Diffusion coefficient of a generalized exclusion process with up to 3 particles a site

Each site of an infinite chain holds 0 to 3 particles. Strings of adjacent sites change at these rates:
10 ⇌ 01: 1 both ways
11 ⇌ 02: 6 forward, 3 back
12 ⇌ 03: 1/2 forward, 2 back
20 ⇌ 11: 3 forward, 6 back
21 ⇌ 12: 2 both ways
22 ⇌ 13: 1/8 forward, 1 back
30 ⇌ 21: 2 forward, 1/2 back
31 ⇌ 22: 1 forward, 1/8 back
32 ⇌ 23: 2 both ways
In equilibrium the sites are independent, and 0, 1, 2, 3 have probabilities 2/9, 2/9, 4/9, 1/9. Particles are conserved, so there is no gap: if nothing else is conserved, hydrodynamics predicts that a wave of small wave number k relaxes at the rate Dk². Bound the Green–Kubo coefficient D.

Bounds are rounded outwards (lower ones down, upper ones up). Percentages come from the printed bounds, and the one after “at least” is rounded down.

The density is 13/9, and the particle number's variance per site is χ = 74/81. By the Varadhan–Spohn formula, Dχ is the infimum of ΣPc(d + δG)². The sum is over the forward moves, of probability P, rate c and particle displacement d, and δG is the change in any weighted count G of local patterns. G = 0 gives Dχ ≤ (4/81) + (4/81)(6) + (8/81)(1/2) + (8/81)(3) + (8/81)(2) + (16/81)(1/8) + (2/81)(2) + (2/81) + (4/81)(2) = 88/81, so D ≤ 44/37.

Upper bounds. Let N count a pattern, with * for any site. Scaling one count optimally removes b²/A, where b = ΣPc·d·δG and A = ΣPc·δG². For G = N(23) − N(32), the flux Pc splits by (d, δG) as (1, −1): 520/6561, (1, 0): 5440/6561, (1, 1): 1024/6561, (1, 2): 16/729. The distinct gains from a pattern of up to 2 sites that contains no 0, alone or less its mirror image:
G | b | A | D ≤
N(12) | 4/243 | 1156/2187 | 1.189
N(13) | −20/729 | 1072/6561 | 1.185
N(23) | 44/729 | 328/2187 | 1.163
N(12) − N(21) | 8/243 | 4472/6561 | 1.188
N(13) − N(31) | −40/729 | 1936/6561 | 1.179
N(23) − N(32) | 88/729 | 2120/6561 | 1.140
Together, N(23) − N(32), N(12) − N(21) and N(13) − N(31) have A = [[2120,1320,−1328], [1320,4472,−1480], [−1328,−1480,1936]]/6561 and b = (88/729, 8/243, −40/729). The weights −A⁻¹b = (−0.466, 0.0602, −0.0876) remove b·A⁻¹b, and give D ≤ 1.136.

Lower bounds. Take other reversible rates a, of either sign, on the same moves, such that forward minus backward rates in a window equal h(window less its last site) − h(window less its first). Then ΣPa·δG = 0 for every G, and Cauchy–Schwarz gives Dχ ≥ (ΣPad)²/Σ(Pa²/c).
With each rule padded to 2 sites, take a = 8 for 10→01, 28 for 11→02, 4 for 12→03, 14 for 20→11, 10 for 21→12, 1 for 22→13, 16 for 30→21, 8 for 31→22, 2 for 32→23. Then h = 8[1] + 14[2] + 16[3], where brackets test a pattern. So Dχ ≥ (440/81)²/(7432/243), and D ≥ 1.056.

Optimizing over all patterns, or all such rates, within a window:
sites | independent choices of a | D ≥ | D ≤ | seconds
2 | 3 | 1.057 | 1.136 | 0.01
3 | 3 | 1.057 | 1.125 | 0.07
4 | 24 | 1.105 | 1.123 | 1
5 | 78 | 1.108 | – | 2

So 1.108 ≤ D ≤ 1.123, a width of 1.3% of the upper bound. The uncorrelated estimate G = 0 is too high by at least 5.8%. With the same rates at other densities (a on 4 sites, G on 3):
density | bound from G = 0 | D ≥ | D ≤
237/1657 | 1.222 | 1.220 | 1.221
9/17 | 1.280 | 1.270 | 1.273
159/71 | 1.282 | 1.142 | 1.174
2853/1073 | 1.677 | 1.638 | 1.645